Necessary and sufficient conditions for the tail 1/r⁶ with interior 2 − r to bind

In the continuum in three dimensions, H = −∇² − g v(r) (ħ = 1, mass ½), with v(r) = 2 − r for r < 1 and v(r) = 1/r⁶ beyond. For angular momenta ℓ = 0, 1, 4, 5, 6, 7 and 15, bound the coupling at which the first bound state appears.

Bounds and their coefficients are rounded outwards (lower bounds down, sufficient couplings up). The table of lower bounds and the errors come from the printed numbers.

With t = ln r and λ = ℓ + ½, a sector binds exactly when some w(t), which stands for √r times the radial function, has ∫(w′² + λ²w²) dt < g∫q w² dt, where q = r²v. Hölder's inequality and the sharp Sobolev inequality on the line then require g^p I(p) ≥ C(2λ)^(2p−1), with I(p) = ∫q^p dt and C = p^p Γ(p)²/((p − 1)^(p−1) Γ(2p)) (Glaser–Martin–Grosse–Thirring). p = 1 is Bargmann's condition.

I(1) = ∫₀¹ [2r − r²] dr + ∫₁^∞ dr/r⁵ = 1 − 1/3 + 1/4 = 11/12 ≈ 0.916667, so g ≥ 24λ/11
I(5/4) ≈ 0.749928, so g ≥ 3.2459λ^(6/5)
I(3/2) ≈ 0.636631, so g ≥ 3.4508λ^(4/3)
I(2) = ∫₀¹ [4r³ − 4r⁴ + r⁵] dr + ∫₁^∞ dr/r⁹ = 1 − 4/5 + 1/6 + 1/8 = 59/120 ≈ 0.491667, so g ≥ 3.2935λ^(3/2)
I(3) = ∫₀¹ [8r⁵ − 12r⁶ + 6r⁷ − r⁸] dr + ∫₁^∞ dr/r¹³ = 4/3 − 12/7 + 3/4 − 1/9 + 1/12 = 43/126 ≈ 0.341270, so g ≥ 2.7631λ^(5/3)
I(4) = ∫₀¹ [16r⁷ − 32r⁸ + 24r⁹ − 8r¹⁰ + r¹¹] dr + ∫₁^∞ dr/r¹⁷ = 2 − 32/9 + 12/5 − 8/11 + 1/12 + 1/16 = 2083/7920 ≈ 0.263005, so g ≥ 2.3960λ^(7/4)
I(6) = ∫₀¹ [64r¹¹ − 192r¹² + 240r¹³ − 160r¹⁴ + 60r¹⁵ − 12r¹⁶ + r¹⁷] dr + ∫₁^∞ dr/r²⁵ = 16/3 − 192/13 + 120/7 − 32/3 + 15/4 − 12/17 + 1/18 + 1/24 = 20231/111384 ≈ 0.181633, so g ≥ 1.9825λ^(11/6)
p → ∞ is Hardy's bound. q peaks at r = 1, and q ≤ 1 gives g ≥ λ².

The resulting lower bounds on g are:
ℓ | p = 1 | 5/4 | 3/2 | 2 | 3 | 4 | 6 | ∞
0 | 1.09 | 1.412 | 1.369 | 1.16 | 0.870 | 0.712 | 0.556 | 0.250
1 | 3.27 | 5.28 | 5.92 | 6.05 | 5.43 | 4.87 | 4.16 | 2.25
4 | 9.81 | 19.7 | 25.6 | 31.4 | 33.89 | 33.3 | 31.2 | 20.2
5 | 12.0 | 25.1 | 33.5 | 42.4 | 47.35 | 47.32 | 45.1 | 30.2
6 | 14.1 | 30.6 | 41.8 | 54.5 | 62.5 | 63.39 | 61.3 | 42.2
7 | 16.3 | 36.4 | 50.6 | 67.6 | 79.4 | 81.4 | 79.7 | 56.2
15 | 33.8 | 87.0 | 133 | 200 | 266 | 290 | 301.6 | 240

As v never rises, the s wave also needs √g ∫√v dr ≥ π/2 (Calogero–Cohn), and ∫√v dr ≈ 1.71895 gives g ≥ 0.83. Martin's s-wave condition is g² ∫v dr ∫r²v dr ≥ 1. Here ∫v dr = 2 − 1/2 + 1/5 = 17/10 = 1.7 and ∫r²v dr = 2/3 − 1/4 + 1/3 = 3/4 = 0.75, so g ≥ 0.88.

Any trial w gives a sufficient coupling, the left side's integral over the right's. Calogero's has a kink at r = R, and the Sobolev optimizers are smooth.
ℓ = 0: √min(r/R, R/r) with R = 0.83 gives 1/0.63541, or 1.58. √sech(ln(r/0.76)) gives (3π/8)/0.810353, or 1.454.
ℓ = 1: min(r/R, R/r)^(3/2) with R = 0.88 gives 3/0.39228, or 7.65. sech(3 ln(r/0.81)/2) gives 4/0.642057, or 6.230.
ℓ = 4: min(r/R, R/r)^(9/2) with R = 0.94 gives 9/0.18133, or 49.7. sech²(9 ln(r/0.88)/4) gives (72/5)/0.417198, or 34.52.
ℓ = 5: min(r/R, R/r)^(11/2) with R = 0.95 gives 11/0.15361, or 71.7. sech²(11 ln(r/0.89)/4) gives (88/5)/0.362820, or 48.51.
ℓ = 6: min(r/R, R/r)^(13/2) with R = 0.95 gives 13/0.13330, or 97.6. sech³(13 ln(r/0.89)/6) gives (832/35)/0.368146, or 64.58.
ℓ = 7: min(r/R, R/r)^(15/2) with R = 0.95 gives 15/0.11766, or 127.5. sech³(5 ln(r/0.9)/2) gives (192/7)/0.331319, or 82.79.
ℓ = 15: min(r/R, R/r)^(31/2) with R = 0.97 gives 31/0.060655, or 512. sech⁵(31 ln(r/0.93)/10) gives (15872/231)/0.224695, or 305.80.

A validated node count gives the true thresholds, and relative errors are measured from the middle of its interval. The table has them for the better upper bound and for the best finite p above. Its last columns share out the latter's loss, unless that is negligible, between the two inequalities, in the true state (uncertified).
ℓ | between | upper bound's error | p | its error | Hölder's share | Sobolev's
0 | 1.4294 and 1.4295 | 1.7% | 5/4 | 1.2% | 81% | 19%
1 | 6.1837 and 6.1838 | 0.75% | 2 | 2.2% | 77% | 23%
4 | 34.386 and 34.387 | 0.39% | 3 | 1.4% | 79% | 21%
5 | 48.248 and 48.249 | 0.54% | 3 | 1.9% | 76% | 24%
6 | 64.293 and 64.294 | 0.45% | 4 | 1.4% | 78% | 22%
7 | 82.504 and 82.505 | 0.35% | 4 | 1.3% | 79% | 21%
15 | 304.916 and 304.917 | 0.29% | 6 | 1.1% | 77% | 23%